Metropolis dynamics of an Ising chain with a three-spin coupling

Each site of an infinite chain has a spin + or −. A configuration's weight has a factor 3/2 for each triple of consecutive spins whose product is +, 1/2 for each pair of equal neighbours and 2 for each + spin. Each site flips at the rate min(1, new weight/old weight). Bound the generator's gap Δ in equilibrium.

All bounds are rounded outwards (lower ones down, upper ones up), and the certificate's g − Σa is rounded down. The percentage width comes from the printed bounds, as does the percentage after “at least”, which is rounded down.

Minus the generator is H = Σhᵢ, where hᵢ flips site i (the dot), and is a projector times the sum g of its two rates:
context | + → − | − → + | g
++·++ | 16/27 | 1 | 43/27
++·+− −+·++ | 1 | 3/4 | 7/4
++·−+ +−·++ −+·−− −−·+− | 3/4 | 1 | 7/4
++·−− −−·++ | 1/3 | 1 | 4/3
+−·+− −+·−+ | 1 | 16/27 | 43/27
+−·−+ | 3/16 | 1 | 19/16
+−·−− −−·−+ | 1/12 | 1 | 13/12
−+·+− | 1 | 1/3 | 4/3
−−·−− | 1/27 | 1 | 28/27

Path coupling gives Δ ≥ κ if a one-site difference between two copies always heals faster, by κ, than it spreads. It spreads to a neighbour at the difference of that neighbour's two flip rates. The worst contexts, one for each net rate:
context | healing rate | spreading rates at offsets −2,−1,1,2 | net
−+−−·−+−− | 13/12 | 11/27, 11/27, 2/3, 5/108 | −4/9
++−+·+−+− | 4/3 | 1/4, 9/16, 9/16, 5/12 | −11/24
+−+−·−−+− | 13/12 | 5/48, 2/3, 11/27, 11/27 | −217/432
−+−−·−−+− | 28/27 | 11/27, 11/27, 11/27, 11/27 | −16/27
−+−+·+−+− | 4/3 | 5/12, 9/16, 9/16, 5/12 | −5/8
So it fails.

On 2 free sites (in parentheses) between fixed ones, the slowest blocks of H are
+−(++,+−,−+,−−)+− (and 1 more with this spectrum): [[84,−48,−36,0], [−16,25,0,−9], [−48,0,84,−36], [0,−48,−48,96]]/48, characteristic polynomial x(768x³ − 4624x² + 8376x − 4505), eigenvalues 0, 0.990, 1.88, 3.15
+−(++,+−,−+,−−)−+: [[216,−108,−108,0], [−64,73,0,−9], [−64,0,73,−9], [0,−108,−108,216]]/108, eigenvalues 0, 73/108, 2, 289/108
+−(++,+−,−+,−−)−− (and 1 more with this spectrum): [[189,−81,−108,0], [−108,117,0,−9], [−64,0,68,−4], [0,−108,−108,216]]/108, characteristic polynomial x(1296x³ − 7080x² + 11849x − 5768), eigenvalues 0, 0.856, 1.98, 2.63
−+(++,+−,−+,−−)−− (and 1 more with this spectrum): [[16,−4,−12,0], [−12,21,0,−9], [−4,0,5,−1], [0,−12,−12,24]]/12, characteristic polynomial x(144x³ − 792x² + 1313x − 660), eigenvalues 0, 0.971, 1.63, 2.90

On 3 free sites, the slowest blocks of H are
+−(+++,++−,+−+,+−−,−++,−+−,−−+,−−−)−+: [[1080,−324,−432,0,−324,0,0,0], [−432,1188,0,−324,0,−432,0,0], [−144,0,306,−81,0,0,−81,0], [0,−432,−432,900,0,0,0,−36], [−432,0,0,0,1188,−432,−324,0], [0,−256,0,0,−256,528,0,−16], [0,0,−432,0,−432,0,900,−36], [0,0,0,−432,0,−432,−432,1296]]/432, eigenvalues 0, 0.666, (29 − 2√31)/12, 1.94, 2.14, …
+−(+++,++−,+−+,+−−,−++,−+−,−−+,−−−)−− (and 1 more with this spectrum): [[900,−144,−432,0,−324,0,0,0], [−432,1188,0,−324,0,−432,0,0], [−144,0,261,−36,0,0,−81,0], [0,−432,−432,900,0,0,0,−36], [−432,0,0,0,1080,−324,−324,0], [0,−256,0,0,−432,704,0,−16], [0,0,−432,0,−432,0,880,−16], [0,0,0,−432,0,−432,−432,1296]]/432, eigenvalues 0, 0.738, 1.43, 2.00, 2.03, …

A short certificate, checked exactly, is M = 0.5{h₁,h₂} + 0.5{h₂,h₃} + {h₁,h₃} + ΣᵢΣ_P aᵢ(P) g(P) Pᵢ ≥ 0, where h = Σg(P) P, with one projector P for each context:
context | g | a₁, a₂, a₃ | g − Σa
++·++ | 43/27 | 0.55, −0.15, 0.53 | 0.662
++·+− | 7/4 | 0.3, 0.15, 0.64 | 0.66
++·−+ | 7/4 | −0.2, 0.38, 0.91 | 0.66
++·−− | 4/3 | −0.2, 0.4, 0.47 | 0.663
+−·++ | 7/4 | 0.9, 0.4, −0.21 | 0.66
+−·+− | 43/27 | 0.8, 0.35, −0.22 | 0.662
+−·−+ | 19/16 | 0, 0.5, 0.02 | 0.6675
+−·−− | 13/12 | −0.05, 0.3, 0.17 | 0.663
−+·++ | 7/4 | 0.6, 0.15, 0.34 | 0.66
−+·+− | 4/3 | 0.19, 0.28, 0.2 | 0.663
−+·−+ | 43/27 | −0.18, 0.35, 0.76 | 0.662
−+·−− | 7/4 | −0.1, 0.6, 0.59 | 0.66
−−·++ | 4/3 | 0.5, 0.4, −0.23 | 0.663
−−·+− | 7/4 | 0.6, 0.6, −0.11 | 0.66
−−·−+ | 13/12 | 0.15, 0.35, −0.08 | 0.663
−−·−− | 28/27 | 0.2, 0, 0.17 | 0.667
The anticommutators have total weight 1 at each distance up to 2, as in H², and farther terms commute and have products ≥ 0. So the translates of M add up to at most H² − 0.66H, and Δ ≥ 0.66.

The transfer matrix on ++, +−, −+, −− is [[6,4,0,0], [0,0,8,3], [4,6,0,0], [0,0,12,2]]/4. From 16x⁴ − 32x³ − 36x² + 10x + 25 = 0 its top eigenvalue is 2.673, with left vector (1, 1.032, 1.173, 0.3564) and right (1, 1.173, 1.032, 1.425). Unrounded, these give P(+++) = 0.143, P(++−) = 0.112, P(+−+) = 0.203, P(+−−) = 0.105, P(−++) = 0.112, P(−+−) = 0.196, P(−−+) = 0.105, P(−−−) = 0.024.

Upper bounds. A test function Σₓe^(ikx)uₓ gives Δ ≤ f/S, its Dirichlet form over its variance, per site. Below, [w] is 1 where the string w occurs and 0 elsewhere. For u = spin at k = π, f sums probability × rate × |change|² over one direction of each move that contributes: ++(−→+)++ 0.02667 × 1 × 4; ++(−→+)+− 0.04691 × 3/4 × 4; ++(−→+)− 0.03810 × 1 × 4; −+(−→+)++ 0.04691 × 3/4 × 4; −+(−→+)+− 0.08250 × 1/3 × 4; −+(−→+)−+ 0.05447 × 16/27 × 4; −+(−→+)−− 0.01254 × 1 × 4; −(−→+)− 0.02419 × 1 × 4; +−(−→+)++ 0.03097 × 1 × 4; +−(−→+)+− 0.05447 × 16/27 × 4; −−(−→+)+ 0.01966 × 1 × 4. S is the Fourier sum of the covariances at all distances, and both come from unrounded values. The best few distinct bounds from each length of string, with k the best multiple of π/2 or π/3 for each u:
u | mean | covariance at distance 0, 1, … | k | S | f | Δ ≤
spin | 0.125 | 0.984, −0.248, 0.117 | π | 1.746 | 1.258 | 0.721
[+−] | 0.308 | 0.213, −0.0949, 0.0345 | π | 0.4898 | 0.4804 | 0.981
[−−] | 0.129 | 0.113, 0.00747, −0.0122 | 2π/3 | 0.1327 | 0.1900 | 1.44
[+−+] | 0.203 | 0.162, −0.0412, 0.0441 | π | 0.3885 | 0.3223 | 0.830
[−+−] | 0.196 | 0.158, −0.0386, 0.0439 | π | 0.33431 | 0.29418 | 0.880
[+−+−] | 0.129 | 0.113, −0.0167, 0.0376, −0.0167 | π | 0.270 | 0.290 | 1.08
Optimizing u on 3, 4, 5, 7, 9 sites (4, 8, 16, 64, 256 parameters, 0.4 s) gives Δ ≤ 0.7081, 0.7055, 0.70329, 0.70322, 0.70322 at k = π.

Lower bounds. Let εₘ be the least nonzero level of m consecutive terms with the worst fixed boundary. Terms more than 2 apart commute, so their products are ≥ 0, and ‖h‖ ≤ 7/4. Squaring the block and adding its translates, as Knabe did, then gives Δ ≥ (mεₘ − 2² × 7/4)/(m − 2), which no length below makes positive. More flexibly, a semidefinite program makes Σᵢⱼhᵢhⱼ/(m − |i − j|) − γΣhᵢ/m + Y⊗1 − 1⊗Y ≥ 0 on the block, where Y acts on the excited states of m − 1 terms, within each class of strings that they connect. Over all translates Y cancels and only distant products are missing, so H² ≥ γH and Δ ≥ γ.
m | largest matrix | εₘ ≥ | that boundary | unknowns in Y | γ | seconds
3 | 8 | 0.6655 | +−…−+ | 96 | 0.678 | 0.06
4 | 16 | 0.6656 | +−…−+ | 448 | 0.6976 | 0.1
5 | 32 | 0.6703 | +−…−+ | 1920 | 0.70280 | 1
6 | 64 | 0.6762 | +−…−+ | – | not run | 0.04
7 | 128 | 0.6801 | +−…−+ | – | not run | 0.1
8 | 256 | 0.6833 | +−…−+ | – | not run | 0.4

What mattered at m = 5. Each version of that inequality is limited by a worst block state (uncertified), whose products at distance 0, 1, … add up to about the best γ, in units of its energy. With Y = 0 it has 16, 22, 24, 22, 16% of its energy on successive terms, whereas Y forces equal shares.
version | % of its energy in the leading contexts | products by distance | γ
Y = 0 | −+·+−: 16, +−·+−: 15, −+·−+: 15, +−·−+: 8, the rest: 46 | 1.549, −0.840, −0.342, 0.005, 0.001 | 0.373
no products beyond distance 2 | −+·+−: 19, ++·+−: 11, −+·++: 11, +−·+−: 9, the rest: 50 | 1.558, −0.590, −0.279 | 0.689
full | −+·+−: 17, ++·+−: 11, −+·++: 11, +−·+−: 10, the rest: 51 | 1.569, −0.589, −0.285, 0.005, 0.003 | 0.70280

So 0.70280 ≤ Δ ≤ 0.70322, a width of 0.060% of the upper bound. The level ε₈ ≤ 0.6834, with 10, 13, 13, 14, 14, 13, 13, 10% of its energy on successive terms, lies at least 2.7% below Δ: the ends put it inside the bulk gap.